60 + 12 unequal charges on the sphere S² with the Gaussian core exp(−3r²)

72 classical particles lie on the unit sphere in ℝ³: 60 of kind A with charge q = 1 and 12 of kind B with charge q = 2. A pair at chord distance r has the energy qq′ times exp(−3r²). Enclose the lowest total energy E₀.

Bounds are rounded outwards (lower ones down, upper ones up). Unless stated otherwise, gaps come from the printed bounds, and shares of the gap are rounded so that they add up.

With t = x·y = 1 − r²/2, two unit charges have f(t) = exp(6t − 6). The zonal polynomials of S² are P₁ = t, P₂ = (3t² − 1)/2, P₃ = (5t³ − 3t)/2, P₄ = (35t⁴ − 30t² + 3)/8, … By the addition theorem, Σ_ij z_i z_j P_k(t_ij) ≥ 0 for any weights z.

First take z = q. Then any h = Σ c_k P_k ≤ f with c₁, c₂, … ≥ 0 gives E₀ ≥ [7056c₀ − 108h(1)]/2, as Σq = 84 and Σq² = 108. That is the Delsarte–Yudin problem for M = 196/3 ≈ 65.333 equal particles. If their low multipoles vanished, a particle's partners would have Σ t^j = M⟨t^j⟩ − 1, with the uniform average ⟨t^j⟩, that is −1, 20.7778, −1, 12.0667, −1, 8.3333, … The best h of degree m touches f at the nodes t of their Gauss or Radau rule, with weights w, and proves 54 Σ w f. The table skips some m, and uses the unrounded t and w.
m | t (w) | f(t) | lower bound
1 | −0.016 (64.33) | 0.002258 | 7
2 | −1 (16.07), 0.312 (48.26) | 6.144×10⁻⁶, 0.01614 | 42
3 | −0.584 (32.12), 0.552 (32.21) | 7.438×10⁻⁵, 0.06793 | 118
4 | −1 (7.13), −0.302 (32.91), 0.662 (24.29) | 6.144×10⁻⁶, 0.0004043, 0.1314 | 173.1
5 | −0.779 (17.81), −0.018 (28.51), 0.744 (18.01) | 2.317×10⁻⁵, 0.002220, 0.2151 | 212.6
14 | −1 (0.58), −0.928 (4.2), …, 0.309 (12.05), 0.647 (9.73), 0.890 (5.93) | 6.144×10⁻⁶, 9.457×10⁻⁶, …, 0.01583, 0.1202, 0.5161 | 239.9984

A single h touches f at the same t for all pairs, whatever their charges. Instead give pairs of the kinds a and b their own h_ab = c_ab + Σ G_k[a, b] P_k ≤ f. If the matrices G_k are positive semidefinite, each multipole term T_k = ½ Σ_ij q_i q_j G_k[a_i, a_j] P_k(t_ij) is nonnegative, and E is a constant plus Σ_pairs qq′(f − h_ab) + Σ T_k. A certificate of degree 4, checked in interval arithmetic, is
h_AA = 0.0586 + 0.17 P₁ + 0.188 P₂ + 0.147 P₃ + 0.07 P₄
h_AB = 0.058 + 0.164 P₁ + 0.18 P₂ + 0.137 P₃ + 0.063 P₄
h_BB = 0.057 + 0.159 P₁ + 0.173 P₂ + 0.128 P₃ + 0.057 P₄
The G_k pass an exact positivity test, with determinants 0.00013, 0.00012, 4.7×10⁻⁵, 2.1×10⁻⁵. The constant is qq′c_ab for each pair, less ½q² Σ_k G_k[a, a] for each particle:
E₀ ≥ 1770 × 0.0586 + 1440 × 0.058 + 264 × 0.057 − 30 × 0.575 − 24 × 0.517 = 172.632.

Semidefinite programs give the best certificates. The middle columns are the dual optimum's nearest shell with at least 0.05 partners, as t (partners), and are uncertified.
degree | A around A | A around B | B around B | lower bound | seconds
1 | −0.009 (59) | −0.02 (60) | −0.031 (11) | 7 | 0.06
2 | 0.321 (44.59) | 0.306 (44.12) | 0.29 (8.74) | 42 | 0.07
4 | 0.673 (23.09) | 0.652 (20.49) | 0.631 (5.36) | 173.3 | 0.1
9 | 0.881 (8.89) | 0.841 (3.34) | 0.82 (4.39) | 239.777 | 0.3
15 | 0.923 (4.73) | 0.836 (2.2) | 0.832 (4.55) | 240.01071 | 0.5
24 | 1 (0.23) | 0.837 (2.4) | 0.832 (4.42) | 240.01108 | 1.1

The best of 131 numerical descents (point group C1) has its nearest pairs in these ranges (up to four in a row).
pairs | t (partners) | energy of all such pairs
A around A | 0.97 to −1 (59) | 144.855552
A around B | 0.89 to −1 (60) | 70.180407
B around B | 0.84 to 0.8 (2.67), 0.54 to 0.34 (2.67), 0.11 (0.17), 0.01 to −0.1 (1.83) | 24.984534
So 240.01108 ≤ E₀ ≤ 240.02050. Relative to the correlation energy (the 49.48 saved over random positions), the gap is 0.045% with a single h of degree 14, and with matrices 471% at degree 1, 400% at 2, 135% at 4, 0.49% at 9, 0.020% at 15 and 0.019% at 24.

From unrounded values, the last gap comes from f − h on AB pairs (22%), T₁₁ (17%), f − h on BB pairs (16%), T₁₂ (10%) and other terms, each no larger (35% in all). In the degree-24 certificate, the top eigenvectors of G₁, G₂, …, times the charges, weight a B 2, 2, 2, 2, 1.99, 1.98, 1.96, 1.91 times as much as an A, against the charge ratio 2.